How much charge puts LiHe⁴⁺'s 1sσ level at −8?

An electron in ℝ³ has H = −½Δ − λ(3/r_A + 2/r_B) in atomic units, with A and B fixed 0.5 apart. 1sσ is the lowest level with axial angular momentum 0. We enclose the coupling λ at which its energy is −8.

Bounds are rounded outwards (lower ones down, upper ones up), and the denominator ⟨P·WP⟩ is rounded down. Gaps come from the printed bounds.

Put ξ = (r_A+r_B)/0.5, η = (r_B−r_A)/0.5 and ψ = e^(−ξ)P(ξ,η). Times 2r_Ar_B, the equation becomes LP = λWP, with W = 2.5ξ + 0.5η ≥ 2 and
LP = −(ξ²−1)(P_ξξ − 2P_ξ) − 2ξ(P_ξ − P) − (1−η²)(P_ηη − P) + 2ηP_η.
L is symmetric for the weight e^(−2ξ), under which ξ and η are independent, with ⟨ξ⟩ = 3/2, ⟨ξ²⟩ = 5/2, ⟨ξ³⟩ = 19/4, ⟨ξ⁴⟩ = 21/2, ⟨η²⟩ = 1/3, ⟨η⁴⟩ = 1/5, ⟨η⁶⟩ = 1/7 and ⟨η⁸⟩ = 1/9.

λ is the lowest eigenvalue of this problem, and Temple's bound needs a floor ρ under the second. The values of 1/λ are the eigenvalues of the attraction relative to −½Δ + 8. For one charge Z they are (1/4)Z times 1 (once), 1/2, 1/3, …, from hydrogen's levels at m = 0. By Weyl's inequality, the sum's second is at most A's second plus B's first. So 1/λ₂ ≤ (3/4)(1/2) + (1/2)(1), and ρ = 8/7 will do. Adding the two top ones already gives λ ≥ 4/5.

L acts as
L(1) = 1 + 2ξ − η²,
L(η²) = −2 + 7η² + 2ξη² − η⁴,
L(η) = 3η + 2ξη − η³,
L(ξ) = −2 − ξ + 4ξ² − ξη²,
so P = 13 + ξ + 4η + 3η² has LP = 5 + 25ξ + 12η + 4ξ² + 8ξη + 8η² + 5ξη² − 4η³ − 3η⁴ and WP = 32.5ξ + 6.5η + 2.5ξ² + 10.5ξη + 2η² + 7.5ξη² + 1.5η³.
Then ⟨P·LP⟩/⟨P·WP⟩ ≈ 927.4476/966.6083, the mean, is between 0.95948 and 0.95949, so λ ≤ 0.95949. The residual f = LP − 0.96WP is
5 − 6.2ξ + 5.76η + 1.6ξ² − 2.08ξη + 6.08η² − 2.2ξη² − 5.44η³ − 3η⁴.
Averaged over η, f² is about 45.202 − 93.950ξ + 70.509ξ² − 22.187ξ³ + 2.5600ξ⁴, and its exact coefficients give ⟨f²⟩ ≤ 2.05. The variance is at most ⟨f²/W⟩/⟨P·WP⟩, and W ≥ 2 puts that under 2.05/(2×966.6083) ≤ 0.00107. Temple's bound, mean − variance/(ρ − mean), is λ ≥ 0.95948 − 0.00107/(8/7 − 0.95949) ≥ 0.9536.

Goerisch's device recovers what W ≥ 2 wastes: for any polynomial w, ⟨f²/W⟩ ≤ 2⟨fw⟩ − ⟨Ww²⟩ + ⟨(f−Ww)²⟩/2. From 1.03 at w = 0, the best w of degrees (0,1) in ξ and η gives 0.909 (λ ≥ 0.95435), (1,2) gives 0.796 (λ ≥ 0.95498), (1,4) gives 0.646 (λ ≥ 0.95583), (2,6) gives 0.502 (λ ≥ 0.95664) and (4,8) gives 0.466 (λ ≥ 0.95685).

At w = 0, dropping any term but the 13 from 13 + ξ + 4η + 3η² leaves [0.880, 0.965] without 3η², [0.901, 0.972] without 4η and [0.929, 0.962] without ξ.

Lehmann's method maximizes Temple's bound over all P of given degrees in ξ and η, still with ρ = 8/7. The small w has the same degrees as P, and the large w, which the gap refers to, one more in ξ and two more in η. Each row raises whichever degree turns out to help more.
degrees | λ ≥ (small w) | λ ≥ (large w) | λ ≤ | gap/λ | time
(0,0) | 0.814 | 0.882 | 0.978 | 10% | 1 ms
(1,0) | 0.845 | 0.905 | 0.976 | 7.4% | 2 ms
(1,1) | 0.889 | 0.920 | 0.965 | 4.7% | 4 ms
(1,2) | 0.9557 | 0.9572 | 0.9594 | 0.23% | 7 ms
(1,3) | 0.95756 | 0.95828 | 0.95927 | 0.10% | 10 ms
(2,3) | 0.95885 | 0.95900 | 0.95922 | 0.023% | 20 ms
(2,4) | 0.95901 | 0.95909 | 0.95921 | 0.013% | 30 ms
(3,4) | 0.959171 | 0.959184 | 0.959204 | 0.0021% | 60 ms
(4,4) | 0.9591958 | 0.9591987 | 0.9592032 | 0.00047% | 0.1 s

By scaling, charges 3 and 2 at the distance 0.5λ have the energy (−8)/λ². By the virial theorem, distance times energy falls as they part, so LiHe⁴⁺ at 0.5 has 1sσ below (−8)/0.959204 ≤ −8.340.